Temple's inequality by Wick ordering in two dimensions

(a) A particle in two dimensions has H = −∇² + V with V = x⁴/10 + y⁴/4 + xy/10 + y² (ħ²/2m = 1). E₀ is its lowest energy. Enclose E₀ from the mean and variance of H in a Gaussian.
(b) As in (a), with V = x⁴/10 + y⁴/4 + x² + xy/10 + y².
(c) As in (a), with V = x⁴/10 + y⁴/4 + 4x² + xy/10 + y².

Bounds are rounded outwards (lower ones down, upper ones up), and energy variances are rounded up. Gaps and percentages come from the rounded numbers as printed.

(a) The ground state is unchanged by every reversal of coordinates that keeps V; let E₁ be the next such level. With V₀ = 9x²/16 + y²,
  V − V₀ = (1/10)(x² − y²/4 − 45/16)² + (39/160)(y² − 15/52)² + (1/20)(xy + 1)² − 3583/4160
V₀'s first such excited state is the one that grows as x² times its Gaussian, at 3/4 + 1 + 3/2 + 3/2 = 19/4, so E₁ ≥ 19/4 − 3583/4160 > 19/5 = ρ. If E₁ ≥ ρ, then (H − E₀)(H − ρ) ≥ 0, so a state of mean energy η < ρ and variance σ² gives Temple's bounds η − σ²/(ρ − η) ≤ E₀ ≤ η.

If a Gaussian φ² gives x the variance α, the Wick powers :x²: = x² − α, :x³: = x³ − 3αx and :x⁴: = x⁴ − 6αx² + 3α² are orthogonal, with ⟨(:xⁿ:)²⟩ = n!αⁿ. Mixed powers are their products. In them, the constant term of Hφ/φ is η and the rest gives σ².

Take φ = e^(−x²/2 − 3y²/4), with variances (1/2, 1/3). Then
  Hφ/φ = x⁴/10 + y⁴/4 − x² + xy/10 − 5y²/4 + 5/2
    = (1/10):x⁴: + (1/4):y⁴: − (7/10):x²: + (1/10):xy: − (3/4):y²: + 209/120
  σ² = (1/10)²(3/2) + (1/4)²(8/27) + (7/10)²(1/2) + (1/10)²(1/6) + (3/4)²(2/9) ≤ 0.406
with 60% of that from :x²:. So η = 209/120 and E₀ ≥ 209/120 − 0.406/(19/5 − 209/120) > 1.544.

Take φ = e^(−3x²/8 − 5y²/8), with variances (2/3, 2/5). Then
  Hφ/φ = x⁴/10 + y⁴/4 − 9x²/16 + xy/10 − 9y²/16 + 2
    = (1/10):x⁴: + (1/4):y⁴: − (13/80):x²: + (1/10):xy: + (3/80):y²: + 124/75
  σ² = (1/10)²(128/27) + (1/4)²(384/625) + (13/80)²(8/9) + (1/10)²(4/15) + (3/80)²(8/25) ≤ 0.113
with 42% of that from :x⁴:. So η = 124/75 and E₀ ≥ 124/75 − 0.113/(19/5 − 124/75) > 1.600.

So 1.600 ≤ E₀ ≤ 1.654, a gap of 3.3% of the zero-point energy (1.63). Numerically (uncertified) E₀ ≈ 1.6333. On the same scale the lower bounds 1.544 and 1.600 miss it by 5.5% and 2.0%, and the upper bounds 1.742 and 1.654 by 6.7% and 1.3%.

(b) With V₀ = x² + y²,
  V − V₀ = (1/10)(x² − 5y²/4)² + 3y⁴/32 + (1/4)(xy + 1/5)² − 1/100
V₀'s first such excited state is the one that grows as x² times its Gaussian, at 1 + 1 + 2 + 2 = 6, so E₁ ≥ 6 − 1/100 > 59/10 = ρ.

Take φ = e^(−x²/2 − 3y²/4), with variances (1/2, 1/3). Then
  Hφ/φ = x⁴/10 + y⁴/4 + xy/10 − 5y²/4 + 5/2
    = (1/10):x⁴: + (1/4):y⁴: + (3/10):x²: + (1/10):xy: − (3/4):y²: + 269/120
  σ² = (1/10)²(3/2) + (1/4)²(8/27) + (3/10)²(1/2) + (1/10)²(1/6) + (3/4)²(2/9) ≤ 0.206
with 61% of that from :y²:. So η = 269/120 and E₀ ≥ 269/120 − 0.206/(59/10 − 269/120) > 2.1853.

Take φ = e^(−9x²/16 − 5y²/8), with variances (4/9, 2/5). Then
  Hφ/φ = x⁴/10 + y⁴/4 − 17x²/64 + xy/10 − 9y²/16 + 19/8
    = (1/10):x⁴: + (1/4):y⁴: + (1/960):x²: + (1/10):xy: + (3/80):y²: + 23881/10800
  σ² = (1/10)²(2048/2187) + (1/4)²(384/625) + (1/960)²(32/81) + (1/10)²(8/45) + (3/80)²(8/25) ≤ 0.05
with 77% of that from :y⁴:. So η = 23881/10800 and E₀ ≥ 23881/10800 − 0.05/(59/10 − 23881/10800) > 2.1976.

So 2.1976 ≤ E₀ ≤ 2.2113, a gap of 0.62% of the zero-point energy. Numerically (uncertified) E₀ ≈ 2.20681. On the same scale the lower bounds 2.1853 and 2.1976 miss it by 0.97% and 0.42%, and the upper bounds 2.2417 and 2.2113 by 1.6% and 0.20%.

(c) With V₀ = 4x² + 9y²/4,
  V − V₀ = (1/10)(x² − y²/4)² + (39/160)(y² − 100/39)² + (1/20)(xy + 1)² − 1289/780
V₀'s first such excited state is the one that grows as y² times its Gaussian, at 2 + 3/2 + 3 + 3 = 19/2, so E₁ ≥ 19/2 − 1289/780 > 39/5 = ρ.

Take φ = e^(−x² − 3y²/4), with variances (1/4, 1/3). Then
  Hφ/φ = x⁴/10 + y⁴/4 + xy/10 − 5y²/4 + 7/2
    = (1/10):x⁴: + (1/4):y⁴: + (3/20):x²: + (1/10):xy: − (3/4):y²: + 1529/480
  σ² = (1/10)²(3/32) + (1/4)²(8/27) + (3/20)²(1/8) + (1/10)²(1/12) + (3/4)²(2/9) ≤ 0.149
with 84% of that from :y²:. So η = 1529/480 and E₀ ≥ 1529/480 − 0.149/(39/5 − 1529/480) > 3.1531.

Take φ = e^(−x² − 5y²/8), with variances (1/4, 2/5). Then
  Hφ/φ = x⁴/10 + y⁴/4 + xy/10 − 9y²/16 + 13/4
    = (1/10):x⁴: + (1/4):y⁴: + (3/20):x²: + (1/10):xy: + (3/80):y²: + 2531/800
  σ² = (1/10)²(3/32) + (1/4)²(384/625) + (3/20)²(1/8) + (1/10)²(1/10) + (3/80)²(8/25) ≤ 0.0436
with 88% of that from :y⁴:. So η = 2531/800 and E₀ ≥ 2531/800 − 0.0436/(39/5 − 2531/800) > 3.1543.

So 3.1543 ≤ E₀ ≤ 3.1638, a gap of 0.30% of the zero-point energy. Numerically (uncertified) E₀ ≈ 3.16011. On the same scale the lower bounds 3.1531 and 3.1543 miss it by 0.22% and 0.18%, and the upper bounds 3.1855 and 3.1638 by 0.80% and 0.12%.